Two-sided bounds on the ionization energies of cyanogen iodide

Cyanogen iodide, ICN, is linear, in the order I–C–N along z. It has I–C = 2.01 Å and C–N = 1.16 Å. Ĥ is the Coulomb Hamiltonian of 10 electrons (28 more are frozen) in 8 orbitals: 9σ² 3π⁴ 4π⁴ of Hartree–Fock (RHF) in def2-TZVP (whose core potential replaces a further 28 electrons, not counted in the labels), and the span of their 3 most occupied MP2 natural virtuals. Its rounded integrals define a finite-basis problem, not the continuum one. Energies are in eV, with totals counted from E(RHF) = −388.981 Eh. The Fock levels are 9σ −15.32, 3π −14.17, 4π −11.25, 5π 8.05 and 10σ 19.13. Percentages are uncertified weights of vectors in excitations i → a of the RHF determinant (only the largest are listed).

ψ is the lowest of 326 ¹A₁ states (in C₂v). Bound the vertical ionization energies I₁ ≤ I₂ ≤ …, counted within each symmetry, to ²B₂ and ²A₁ states of ICN⁺ in the same orbitals, with trial spaces of up to n + 1 holes and n particles (1h, 2h1p, …) and sharp floors under higher levels. Bounds are rounded outwards. Widths are taken from the printed bounds; other table entries, intermediate steps and diagnostics use unrounded values.

As exceptions, the intervals for I + ε and comparisons between bounds come from the printed numbers. In the tables, the Ritz value θ₁ is an upper bound, and so is rounded up.

A converged Temple bound fixes ψ's energy at −2.6613. Counted from there, Ritz values θ_j are upper bounds on I_j. Let W be the Gram matrix of their residuals, with W₁₁ = σ₁². Let β_m be level m + 1, rounded down after an untimed diagonalization and proved by a Cholesky factorization, so that I_(m+1) ≥ β_m. If θ_m < β_m, the eigenvalues of the m×m matrix θ_j δ_jk − W_jk/√((β_m − θ_j)(β_m − θ_k)) are lower bounds on I₁ to I_m (Lehmann; Temple for m = 1).

²B₂ has 602 states, beginning with 92% 4π hole, 88% 3π hole, 57% 3π 4π → 5π and 50% 3π 4π → 5π, and β₁ = 14.04, β₂ = 19.11 and β₃ = 20.02. The bare 4π hole has θ = 11.247 + 2.661, and 8.7% of its variance is from 2h1p terms; its largest part is 41% 3π² 4π → 5π². At 3h2p, θ₁ = 11.314, θ₂ = 14.236, W₁₁ = 11.90, W₂₂ = 10.22 and |W₁₂| = 2.056. Temple gives I₁ ≥ 11.314 − 11.90/(14.04 − 11.314) ≈ 6.9. For m = 2 the diagonal is 11.314 − 11.90/7.796 = 9.79 and 14.236 − 10.22/4.874 = 12.14, and the coupling 2.056/√(7.796×4.874) = 0.334, so I₁ ≥ 9.74 and I₂ ≥ 12.18.
space | size | ms | θ₁ | σ₁ | I₁ ≥ (m = 1) | I₁ ≥ (m = 2) | I₁ ≥ (m = 3) | I₂ without β₁
1h | 2 | 0.7 | 13.91 | 10.8 | −866 | −27.19 | – | [−7.45, 16.84]
2h1p | 23 | 0.8 | 13.47 | 9.71 | −151 | −12.21 | – | [0.42, 15.90]
3h2p | 123 | 1 | 11.32 | 3.45 | 6.95 | 9.74 | – | [12.18, 14.24]
4h3p | 327 | 5 | 11.26 | 2.82 | 8.39 | 10.16 | 10.28 | [13.47, 14.11]
5h4p | 517 | 13 | 11.137 | 0.573 | 11.023 | 11.095 | 11.099 | [14.013, 14.051]
6h5p | 590 | 17 | 11.135 | 0.311 | 11.100 | 11.121 | 11.123 | [14.0430, 14.0483]
At 5h4p, m = 3 is 3.0 times as tight as Temple.

²A₁ has 580 states, beginning with 88% 9σ hole, 94% 9σ 4π → 5π, 77% 9σ 4π → 5π and 87% 9σ 4π → 5π, and β₁ = 22.90, β₂ = 23.08 and β₃ = 23.89. The bare 9σ hole has θ = 15.323 + 2.661, and 29% of its variance is from 2h1p terms; its largest part is 36% 9σ 3π² → 5π². At 2h1p, Temple gives I₁ ≥ 16.307 − 8.388²/(22.90 − 16.307) ≈ 5.63.
space | size | ms | θ₁ | σ₁ | I₁ ≥ (m = 1) | I₁ ≥ (m = 2) | I₁ ≥ (m = 3)
1h | 1 | 0.5 | 17.99 | 11.5 | −9.01 | – | –
2h1p | 18 | 0.7 | 16.31 | 8.39 | 5.63 | – | –
3h2p | 114 | 1 | 14.69 | 4.17 | 12.56 | – | –
4h3p | 316 | 4 | 14.43 | 1.91 | 14.00 | 14.00 | 14.04
5h4p | 501 | 11 | 14.369 | 0.641 | 14.320 | 14.321 | 14.325
6h5p | 572 | 15 | 14.3631 | 0.0245 | 14.3629 | 14.3629 | 14.3629

The best bounds, including those from β, compare with Koopmans' theorem (ε is the Fock level, as rounded) as follows, for the distinct tabulated levels enclosed to within 2 eV:
state | largest part | I | width/I | Koopmans' −ε | I + ε
1 ²B₂ | 92% 4π hole | [11.123, 11.135] | 0.11% | 11.25 | [−0.127, −0.115]
2 ²B₂ | 88% 3π hole | [14.0430, 14.0483] | 0.038% | 14.17 | [−0.1270, −0.1217]
1 ²A₁ | 88% 9σ hole | [14.3629, 14.3631] | 0.0014% | 15.32 | [−0.9571, −0.9569]